The best shape of cluster for the Hubbard model on the ruby lattice at n = 5/3

Spin-½ electrons move on an infinite two-dimensional lattice with sites A, B, C, D, E and F in each cell. Each cell's bonds, with the far end's cell offset in brackets, are of two types:
  α: A–B, A–F, B–C, C–D, D–E, E–F
  β: A–C(1,0), F–D(1,0), A–E(0,1), B–D(0,1), E–C(1,−1), F–B(1,−1)
Each site has four bonds.

  H = −Σ_bonds t T_ij + Σ_sites U d_i,

with T_ij = Σ_σ (c†_iσ c_jσ + h.c.), n_i = n_i↑ + n_i↓ and d_i = n_i↑ n_i↓. Here t = 1 and U = 12. There are n = 5/3 electrons per site, or 10 per cell, and e is the ground-state energy per site.

Which of these clusters of four sites gives the highest lower bound on e? Sites are named by position, so B10 is site B of cell (1,0).
  (a) A00 B00 C00 E01
  (b) A00 B00 C01 D01
  (c) A00 B00 C00 D01
  (d) A00 B00 D01 C10
  (e) A00 B00 E01 C10
  (f) A00 B00 D01 E01

Bounds are rounded outwards (lower ones down, upper ones up), and a tiny safety margin can shift even round values. Gaps come from the printed numbers.

Averaging a ground state over the lattice's symmetries keeps its energy and gives equivalent terms equal means. All sites are equivalent. So if a cluster operator h has the same total coefficient, for each type of term, as one cell of H − μ Σ n_i, then 6e − 10μ = ⟨h⟩, which is at least the lowest level λ of h over all sectors of particle number and Sᶻ. Each bound has its own best μ, and a cluster's means refer to a mixture of the lowest states of h with the right density. A cell has six α bonds and six β bonds, so with the sites numbered as listed, equal weights are:
cluster | bonds | shape | weight of a bond (α, β) | of a site
(a) | α 12 23, β 14 | path | 3, 6 | 3/2
(b) | α 12 34, β 24 | path | 3, 6 | 3/2
(c) | α 12 23, β 24 | star | 3, 6 | 3/2
(d) | α 12, β 14 23 | path | 6, 3 | 3/2
(e) | α 12, β 13 14 34 | triangle, one dangling site | 6, 2 | 3/2
(f) | α 12 34, β 14 23 | 4-ring | 3, 3 | 3/2

Upper bounds come from trial states. Uncorrelated sites, filled at random so as to minimize just the on-site terms, have energy 8. A Hartree–Fock state (local spins up to 0.17, a net spin of 0.17 per site) gives e ≤ 7.2386. Separate strips holding 11/12 of the bonds, in matrix-product states of bond dimension 50, give e ≤ 7.2763. A gap is the distance from a lower bound to 7.2386, relative to the energy 8 − 7.2386 = 0.7614 gained over the uncorrelated sites.

Each bound is at its best μ. N lists the particle numbers in one optimal mixture, with uncertified probabilities.
cluster | equal weights | optimized weights | gap | N | seconds
(a) | 6.6475 | 6.7585 | 63% | 6 (0.33), 7 (0.67) | <0.1
(b) | 6.5975 | 6.7682 | 62% | 6 (0.33), 7 (0.67) | <0.1
(c) | 6.5803 | 6.7752 | 61% | 6 (0.33), 7 (0.67) | <0.1
(d) | 6.5975 | 6.7682 | 62% | 6 (0.33), 7 (0.67) | <0.1
(e) | 6.8072 | 6.9999 | 31% | 6 (0.41), 7 (0.51), 8 (0.08) | <0.1
(f) | 6.7847 | 6.7847 | 60% | 6 (0.33), 7 (0.67) | <0.1

Cluster (e) is best either way. Here a cluster with more bonds always gives the better optimized bound. Reweighting helps (c) most, by 0.1949.

The weights of (a), at μ = 14.81, round to
  h = −3.59 T_12 − 2.41 T_23 − 6 T_14 + 25.71 d_1 + 26.22 d_2 + 9.82 d_3 + 10.25 d_4 − 33.11 n_1 − 29.85 n_2 − 11.09 n_3 − 14.81 n_4.
With 0, 1, 2, … electrons the lowest levels are about 0.00, −36.70, −67.10, −85.79, −98.27, −104.52, −107.548, −107.549, −105.72. The proved minimum gives e ≥ [−107.5493 + 14.81 × 10]/6 ≥ 6.7584. A separate certificate, not shown, has less rounded coefficients, and its own minimum over all particle numbers gives 6.7585.

For (e), at μ = 15, h is the sum over rows of the coefficient times the average of the operators.
operators | equal share | mean at equal shares (uncertified) | optimized coefficient, rounded
T_ij on β bonds, total −6:
  T_13, T_14 | 2/3 | 0.24 | −4
  T_34 | 1/3 | 0.28 | −2
d_i, total 72:
  d_1 | 1/4 | 0.49 | 16.25
  d_2 | 1/4 | 0.57 | 17.25
  d_3, d_4 | 1/2 | 0.81 | 38.5
n_i, total −90:
  n_1 | 1/4 | 1.49 | −24.25
  n_2 | 1/4 | 1.57 | −23.25
  n_3, n_4 | 1/2 | 1.81 | −42.5
The terms that leave no choice add −6 T_12.
The levels are about 0.00, −30.40, −56.49, −78.05, −97.56, −104.76, −108.000, −108.000, −108.000. The proved minimum gives e ≥ [−108.0001 + 15 × 10]/6 ≥ 6.9999. Equal weights let ⟨n_3⟩ exceed ⟨n_1⟩ by 0.32, and the optimum brings both to about 1.67.

The gap 0.2387 of (e) splits among the terms of H by the difference of their uncertified means:
term | coefficient per site | mean in the bound | in the best trial state | part of the gap
T_ij on α bonds | −1 | 0.667 | 0.446 | 0.221
T_ij on β bonds | −1 | 0.333 | 0.315 | 0.018
d_i | 12 | 0.667 | 0.667 | 0.000

Two shapes can share H, each adding its own λ. Pairing (e) with (c) gives 7.0150 and with (a) 7.0129, and pairing it with (b), (d) or (f) gains nothing at this precision.

Result: 7.0150 ≤ e ≤ 7.2386, a gap of 29%. The lower bound comes from pairing (e) with (c), by a separate certificate that is not shown.

With U tripled, the optimized bounds become (a) 22.7805, (b) 22.7972, (c) 22.8101, (d) 22.7972, (e) 22.9999 and (f) 22.8291, so the lead is unchanged.